An image state outside a dielectric in a pressing field

The image charge is 0.5, and its plane lies β = 0.5 behind the wall, so v = 0.125/(z + 0.5). In atomic units H = −½ d²/dz² + V on the continuum z > 0, with a hard wall at 0 and V = −v + 0.01z. Enclose E, the lowest level.

Bounds are rounded outwards (lower ones down, upper ones up), and coefficients so as to lower each tangent and raise the parabola. Gaps and percentages come from the printed numbers.

Near 0, v ≈ 0.25 − 0.5z, and far out v ≈ 0.125/z − 0.0625/z². Since V ≥ −0.125/z, the Coulomb level with no nodes, n = 1, gives E ≥ −0.125²/(2·1²) = −1/128. V is convex in 1/z, so it lies above its tangent at z = 3.9, 0.07477 − 0.2504/z. Hence E ≥ 0.07477 − 0.2504²/(2·1²) ≥ 0.04341. V is concave in z², so it lies below the parabola −0.00288 + 0.001225z² that touches at z = 5.5. Its frequency is ω = √0.00245, so E ≤ −0.00288 + 1.5ω ≤ 0.07137.

The positive function ψ = z (z + 17)^(14.28) exp(−0.92z) has
  Hψ/ψ = V − 0.4232 + 0.08/z + 13.9776/(z + 17) − 94.8192/(z + 17)².
Interval arithmetic shows that this exceeds 0.0591 everywhere, so by Barta's theorem E does too.
Some values, each from the unrounded v:
z | z·v | V | tangent | parabola | Hψ/ψ
0.2 | 0.0357 | −0.177 | −1.18 | −0.00283 | 0.292
0.5 | 0.0625 | −0.120 | −0.426 | −0.00257 | 0.106
1 | 0.0833 | −0.0733 | −0.176 | −0.00166 | 0.0673
3 | 0.107 | −0.00571 | −0.00870 | 0.00815 | 0.0596
4 | 0.111 | 0.0122 | 0.0122 | 0.0167 | 0.0596
5 | 0.114 | 0.0273 | 0.0247 | 0.0277 | 0.0595
8 | 0.118 | 0.0653 | 0.0435 | 0.0755 | 0.0595
10 | 0.119 | 0.0881 | 0.0497 | 0.120 | 0.0605
30 | 0.123 | 0.296 | 0.0664 | 1.10 | 0.130

Temple's E ≥ ⟨H⟩ − variance/(ρ − ⟨H⟩) needs a floor ρ under all but one level. The tangent at z = 7, with n = 2, gives 0.1388 − 0.5989²/(2·2²) ≥ 0.0939. Counting nodes in a staircase below V gives ρ = 0.1316. The trial φ = z (1 + 0.41z)exp(−0.41z) has Hφ = z (0.25215 − 0.0344605z)exp(−0.41z) + Vφ, so ⟨H⟩ ≈ 0.036021 − 0.027658 + 0.052265 = 0.060628, the first term being kinetic, with variance 8.00e-5. Subtracting 8.00e-5/0.0710 gives E ≥ 0.0595.

Lehmann's and Ritz's bounds from z (1 + αz)exp(−αz), with a geometric sequence of α chosen afresh in each row. The moments (uncertified) are Ritz's, and the variance is that of the mixture with the highest Temple bound. Gaps are relative to the last ⟨v⟩.
functions | first α | ratio | ⟨z⟩ | ⟨v⟩ | variance | lower | upper | gap/⟨v⟩ | seconds, given the α
1 | 0.41 | – | 5.23 | 0.0277 | 8.0e-5 | 0.0595 | 0.0607 | 0.043 | 0.007
2 | 0.28 | 1.3 | 5.12 | 0.0278 | 6.4e-5 | 0.05990 | 0.06026 | 0.013 | 0.009
3 | 0.54 | 1.2 | 5.07 | 0.0277 | 2.8e-6 | 0.060058 | 0.060095 | 0.0013 | 0.01
5 | 0.6 | 1.2 | 5.06 | 0.0277 | 8.0e-7 | 0.0600768 | 0.0600816 | 1.7e-4 | 0.02
8 | 0.5 | 1.2 | 5.06 | 0.0277 | 3.6e-8 | 0.06008030 | 0.06008055 | 9.0e-6 | 0.04
12 | 0.4 | 1.2 | 5.06 | 0.0277 | 1.5e-10 | 0.0600805172 | 0.0600805194 | 7.9e-8 | 0.06

So 0.0600805172 ≤ E ≤ 0.0600805194. Half of the variance comes from z < 6.4 with one function, and from z < 9.5 with 12. Relative to ⟨v⟩, the earlier lower bounds fall short of the best upper one by 245% (Coulomb), 60% (tangent) and 3.5% (Barta).

Varying the pressing field:
the pressing field | tangent | parabola | lower | upper
0.0035 | 0.01472 | 0.03063 | 0.022920 | 0.022923
0.007 | 0.03107 | 0.05402 | 0.044163 | 0.044165
0.01 | 0.04341 | 0.07137 | 0.060080 | 0.060081
0.014 | 0.0583 | 0.0923 | 0.079347 | 0.079348
0.028 | 0.1036 | 0.1547 | 0.137039 | 0.137040